One qubit and three modes with tilted and quadrature coupling

With Pauli matrices X, Y, Z and untruncated oscillators a, b and c, in units of a's quantum,
H = 0.5Z + a†a + 1.5b†b + 2c†c + (0.6X + 0.3Z)(a + a†) + (0.8X + 0.4Z)(b + b†) + [0.6iYc† + h.c.].
Bound the ground energy E from below, by sums of squares and by constraints on the ground state's moments.

Bounds are rounded outwards (lower ones down, upper ones up). Gaps and percentages come from the printed numbers, unless stated otherwise.

H is real. A Ritz state with up to 10 quanta gives E ≤ −1.34484036, which is S ≈ 0.845 below the uncoupled level at −0.500. Dropping the squares A†A with A = 0.6X + 0.3Z + a, 1.5A†A with A = (8/15)X + (4/15)Z + b and 2A†A with A = 0.3iY + c leaves −349/300 + 0.5Z, so E ≥ −1.6634, a gap of 0.38 S.

Any other squares A†A may be dropped too, if what remains acts on the qubit alone. Letting A combine a, a†, b, b†, c, c† and qubit operators of the same symmetry gives −1.4462, closing 68% of that gap. Further terms in A, the best pair first, with the runners-up in brackets:
Zc and Zc†: −1.3931, 85% closed (in their place, the pair with Zb would reach about −1.4047 and that with Za −1.4050).
Xa and Xa†: −1.3815, 88% closed (in their place, the pair with Xb would reach about −1.3825 and that with Za −1.3844).
Xb and Xb†: −1.3611, 95% closed (in their place, the pair with iYb would reach about −1.3709 and that with Zb −1.3740).
Xc and Xc†: −1.3525, 98% closed (in their place, the pair with iYc would reach about −1.3539 and that with iYa −1.3567).

Pruned and rounded, such a certificate is H = R + Σ Qᵢⱼvᵢ†vⱼ, with Q positive semidefinite and given by its lower triangle:
v = (X, iY, Z, a, a†, b, b†, Zc, Zc†),
Q = [0.907; −0.25, 0.172; 0.341, 0, 0.231; 0.519, −0.061, 0.313, 0.973; 0.081, −0.061, −0.013, 0, 0.027; 0.71, −0.063, 0.41, −0.027, −0.005, 1.471; 0.09, −0.063, −0.01, 0.005, 0.027, 0, 0.029; 0.434, −0.061, 0.055, 0.017, 0.101, 0.018, 0.119, 1.964; −0.166, 0.061, −0.055, −0.101, −0.017, −0.119, −0.018, 0, 0.036].
Expanding reproduces H's terms with oscillators, for example:
Xa: 0.519 + 0.081 = 0.6
Za: 0.313 − 0.013 = 0.3
Xb: 0.71 + 0.09 = 0.8
Zb: 0.41 − 0.01 = 0.4
iYc: −0.434 − 0.166 = −0.6
a†a: 0.973 + 0.027 = 1
b†b: 1.471 + 0.029 = 1.5
c†c: 1.964 + 0.036 = 2
c: 0.055 − 0.055 = 0
iYa: 0.061 − 0.061 = 0
What remains is R = −1.402, so E ≥ −1.402. This short version closes 82% of the first gap.

Allowing every A that is linear in the oscillators is the same as minimizing ⟨H⟩ over moments of degree 2 with all ⟨A†A⟩ ≥ 0, and gives −1.3513. An eigenstate also has ⟨[H, O]⟩ = 0, which that optimum violates. Of the most violated cases, these four gain most, with shares from unrounded bounds:
[H, Za] = −0.3 − 0.6iY − Za − 1.2i(Ya² + Ya†a) − 1.6i(Yab + Yb†a) + 1.2(Xac − Xc†a) has the mean 0.046. Imposed alone, it closes 7.3% of what is left.
[H, Zb] = −0.4 − 0.8iY − 1.5Zb − 1.2i(Yab + Ya†b) − 1.6i(Yb² + Yb†b) + 1.2(Xbc − Xc†b) has the mean 0.045. Imposed alone, it closes 6.3% of what is left.
[H, iYa] = 0.3X − 0.6Z + Xa − iYa + 0.6(Xa² + Xa†a) − 1.2(Za² + Za†a) + 0.8(Xab + Xb†a) − 1.6(Zab + Zb†a) has the mean 0.048. Imposed alone, it closes 2.4% of what is left.
[H, iYb] = 0.4X − 0.8Z + Xb − 1.5iYb + 0.6(Xab + Xa†b) − 1.2(Zab + Za†b) + 0.8(Xb² + Xb†b) − 1.6(Zb² + Zb†b) has the mean 0.043. Imposed alone, it closes 1.9% of what is left.
A ground state has ⟨O†[H, O]⟩ ≥ 0 as well, since O cannot lower its energy. The cases that limit the fourth moments are
O = a²: ⟨1.2Xa†²a + 0.6Za†²a + 2a†²a²⟩ ≤ 0.
O = ab: ⟨0.8Xa†b†a + 0.4Za†b†a + 0.6Xa†b†b + 0.3Za†b†b + 2.5a†b†ab⟩ ≤ 0.
O = ac: ⟨0.6iYa†c†a + 0.6Xa†c†c + 0.3Za†c†c + 3a†c†ac⟩ ≤ 0.
O = b²: ⟨1.6Xb†²b + 0.8Zb†²b + 3b†²b²⟩ ≤ 0.
O = bc: ⟨0.6iYb†c†b + 0.8Xb†c†c + 0.4Zb†c†c + 3.5b†c†bc⟩ ≤ 0.
O = c²: ⟨1.2iYc†²c + 4c†²c²⟩ ≤ 0.

In the table O runs over the products whose commutator fits the degree, and ⟨Oᵢ†[H, Oⱼ]⟩ is a positive matrix.
constraints | moments | lower bound | gap/S | time
degree 2: squares | 59 | −1.3513 | 0.0076 | 20 ms
and [H, O] | 59 | −1.3474 | 0.0030 | 20 ms
and O†[H, O] | 59 | −1.3474 | 0.0030 | 40 ms
degree 4: squares alone | 429 | −1.3513 | 0.0076 | 0.4 s
and O†[H, O] for O = a², ab, ac, b², bc, c² | 429 | −1.34526 | 5.0e-4 | 0.2 s
and [H, O] | 429 | −1.344902 | 7.3e-5 | 0.3 s
and O†[H, O] | 429 | −1.34484046 | 1.2e-7 | 0.9 s
Squares of degree 4 alone gain nothing, as their quartic terms cannot cancel. The solver's residuals are bounded with the ground state's ‖aᵏψ‖ ≤ 0.9ᵏ, ‖bᵏψ‖ ≤ 0.8ᵏ and ‖cᵏψ‖ ≤ 0.3ᵏ, which follow from taking those powers for O. Maximizing ⟨H⟩ under the last row's constraints gives E ≤ −1.3448314 with no trial state.

With ⟨H⟩ held below the Ritz bound, the sixth row encloses these moments of the equal mixture of ground states:
moment | first row's optimum (uncertified) | proved
⟨Z⟩ | −0.655 | [−0.6638, −0.6632]
⟨Xa⟩ | −0.471 | [−0.4644, −0.4640]
⟨Za⟩ | −0.354 | [−0.3601, −0.3595]
⟨Xb⟩ | −0.435 | [−0.4294, −0.4292]
⟨Zb⟩ | −0.311 | [−0.3145, −0.3140]
⟨iYc⟩ | 0.119 | [0.1148, 0.1150]
⟨a²⟩ | 0.389 | [0.3862, 0.3866]
⟨a†a⟩ | 0.364 | [0.3627, 0.3635]
⟨b†b⟩ | 0.296 | [0.2944, 0.2949]